Ground-state bootstrap of coupled anharmonic modes

On the whole of ℝ², with ħ = 1, H = ½(p_x² + p_y²) + V and
  V = x⁴ − 2y² + y⁴ − 0.5x²y² − 0.5x³ + 0.1xy³.
Bound the ground energy E₀ on both sides.

Bounds, including derived ones, are rounded outwards (lower ones down, upper ones up). Widths, growth factors and percentages come from the printed numbers, and keep two significant digits.

The partial derivatives of V are
  V_x = 4x³ − xy² + 0.1y³ − 1.5x²
  V_y = −x²y + 0.3xy² + 4y³ − 4y
Stationarity, ⟨[H, O]⟩ = 0, gives
  O = xp_x: ⟨p_x²⟩ = 4⟨x⁴⟩ − ⟨x²y²⟩ + 0.1⟨xy³⟩ − 1.5⟨x³⟩
  O = yp_y: ⟨p_y²⟩ = −⟨x²y²⟩ + 0.3⟨xy³⟩ + 4⟨y⁴⟩ − 4⟨y²⟩
  O = p_x: 4⟨x³⟩ − ⟨xy²⟩ + 0.1⟨y³⟩ − 1.5⟨x²⟩ = 0
  O = p_y: −⟨x²y⟩ + 0.3⟨xy²⟩ + 4⟨y³⟩ − 4⟨y⟩ = 0
So E₀ = ⟨ε⟩, with ε = 3x⁴ − 1.5x²y² + 0.3xy³ + 3y⁴ − 1.25x³ − 4y².

Every state has ⟨O†O⟩ ≥ 0, and the ground state also has ⟨O†[H, O]⟩ ≥ 0, as O cannot lower its energy. For O = ∂_x + W, with a polynomial W, these are ⟨P⟩ ≥ 0 and ⟨N⟩ ≥ 0, where
  P = xV_x + W² − W_x, N = ½V_xx − 2WV_x + 0.5|∇W|², and likewise in the other variables.

From below:
  O = ∂_x + 0.9x + 0.1y + 0.1x² − 0.2y²: P₁ = 4.01x⁴ − 1.04x²y² + 0.1xy³ + 0.04y⁴ − 1.32x³ + 0.02x²y − 0.36xy² − 0.04y³ + 0.81x² + 0.18xy + 0.01y² − 0.2x − 0.9
  O = ∂_y + 0.1x + 0.4y: P₂ = −x²y² + 0.3xy³ + 4y⁴ + 0.01x² + 0.08xy − 3.84y² − 0.4
  ε − 0.5P₁ − 0.5P₂ = 0.995x⁴ − 0.48x²y² + 0.1xy³ + 0.98y⁴ − 0.59x³ − 0.01x²y + 0.18xy² + 0.02y³ − 0.41x² − 0.13xy − 2.085y² + 0.1x + 0.65
This equals −0.8 + vᵀGv, where the positive pivots of G's Gaussian elimination show that it is a sum of squares:
  v = (y², xy, x², y, x, 1), G = [0.98, 0.05, −0.247, 0.01, 0.092, −1.05; 0.05, 0.014, 0, −0.002, 0.0074, −0.0647; −0.247, 0, 0.995, −0.0124, −0.295, −0.256; 0.01, −0.002, −0.0124, 0.015, −0.0003, 0; 0.092, 0.0074, −0.295, −0.0003, 0.102, 0.05; −1.05, −0.0647, −0.256, 0, 0.05, 1.45], pivots ≈ 0.98, 0.011, 0.92, 0.014, 0.010, 0.032
Hence E₀ ≥ −0.8.

From above:
  O = ∂_x + 2.8x: N₃ = −22.4x⁴ + 5.6x²y² − 0.56xy³ + 8.4x³ + 6x² − 0.5y² − 1.5x + 3.92
  O = ∂_y + 2.4y: N₄ = 4.8x²y² − 1.44xy³ − 19.2y⁴ − 0.5x² + 0.3xy + 25.2y² + 0.88
  −ε − 0.17N₃ − 0.16N₄ − 0.07V_x = 0.808x⁴ − 0.22x²y² + 0.0256xy³ + 0.072y⁴ − 0.458x³ + 0.07xy² − 0.007y³ − 0.835x² − 0.048xy + 0.053y² + 0.255x − 0.8072
This equals −1.13 + vᵀGv:
  v = (y², xy, x², y, x, 1), G = [0.072, 0.0128, −0.12, −0.0035, 0.035, 0.022; 0.0128, 0.02, 0, 0, −0.003, −0.017; −0.12, 0, 0.808, 0.003, −0.229, −0.46; −0.0035, 0, 0.003, 0.009, −0.007, 0; 0.035, −0.003, −0.229, −0.007, 0.085, 0.1275; 0.022, −0.017, −0.46, 0, 0.1275, 0.3228], pivots ≈ 0.072, 0.018, 0.58, 0.0088, 0.015, 0.018
Hence E₀ ≤ 1.13.

Give weight 1 to x and y and weight 2 to each momentum. Both conditions, for all O up to a total weight, and stationarity, for products of two such O, form a semidefinite program in the moments. Its least and greatest ⟨H⟩ bound E₀, and its duals are checked exactly. The width between the bounds is relative to the zero-point energy, E₀ − min V ≈ 1.70.

constraints | free moments | lower | upper | width | seconds
⟨V⟩ with position moments only | 14 | −1.2964 | none | — | 0.01
weight 2, without ⟨O†[H, O]⟩ ≥ 0 | 11 | −0.73 | none | — | 0.02
weight 2 (8 operators) | 17 | −0.73 | 1.05 | 1.0 | 0.02
weight 3 (16 operators) | 35 | 0.353 | 0.69 | 0.20 | 0.08
weight 4 (30 operators) | 52 | 0.40357 | 0.52 | 0.068 | 0.4
weight 5 (50 operators) | 85 | 0.404337 | 0.4074 | 0.0018 | 2
weight 6 (80 operators) | 115 | 0.40434962 | 0.404375 | 1.5×10⁻⁵ | 13
weight 7 (120 operators) | 167 | 0.40434989 | 0.40435004 | 8.8×10⁻⁸ | 74

Trial states give E₀ ≤ 0.4104 (Hartree product) and E₀ ≤ 0.40434990 (44 oscillator states a variable). The bootstrap's upper bound passes the first at weight 5.

With constraints left out at weight 5, each bound's distance from the opposite end of the best interval, [0.40434989, 0.40434990], grows by the factor in brackets:

restriction | lower | upper
momenta appear in no product | 0.339 (×5100) | 0.84 (×140)
no product of two momenta | 0.40343 (×71) | 0.52 (×38)
⟨O†O⟩ only without momenta | 0.3963 (×620) | 0.438 (×11)
⟨O†O⟩ only to weight 4 | 0.404255 (×7.4) | 0.430 (×8.4)
no O of weight 5 acts on x | 0.40395 (×31) | 0.420 (×5.1)

The same constraints bound other means. The further columns are uncertified.

mean of | certified at weight 5 | a loose optimum at weight 2, without ⟨O†[H, O]⟩ ≥ 0 | Hartree product state
x | [0.17007, 0.17040] | 0.16 | 0.17
y | [−0.0480, −0.0425] | −0.0097 | −0.036
x² | [0.35096, 0.35112] | 0.58 | 0.35
y² | [0.63838, 0.63926] | 1.20 | 0.63
xy | [−0.0359, −0.0348] | −0.12 | −0.0059
x⁴ | [0.32640, 0.32665] | 0.39 | 0.32
p_x² | [0.81322, 0.81331] | 0.46 | 0.81

The covariance of x and y is in [−0.0287, −0.0266], so they are anticorrelated. The variance of x is at least 0.321, so the dipole sum rule makes its polarizability at least 4 × 0.321² ≥ 0.412. A Gaussian with variances 0.29 and 0.46, centred at (0.15, −0.02), gives E₀ ≤ 0.571, above the best upper bound by 9.8% of the zero-point energy.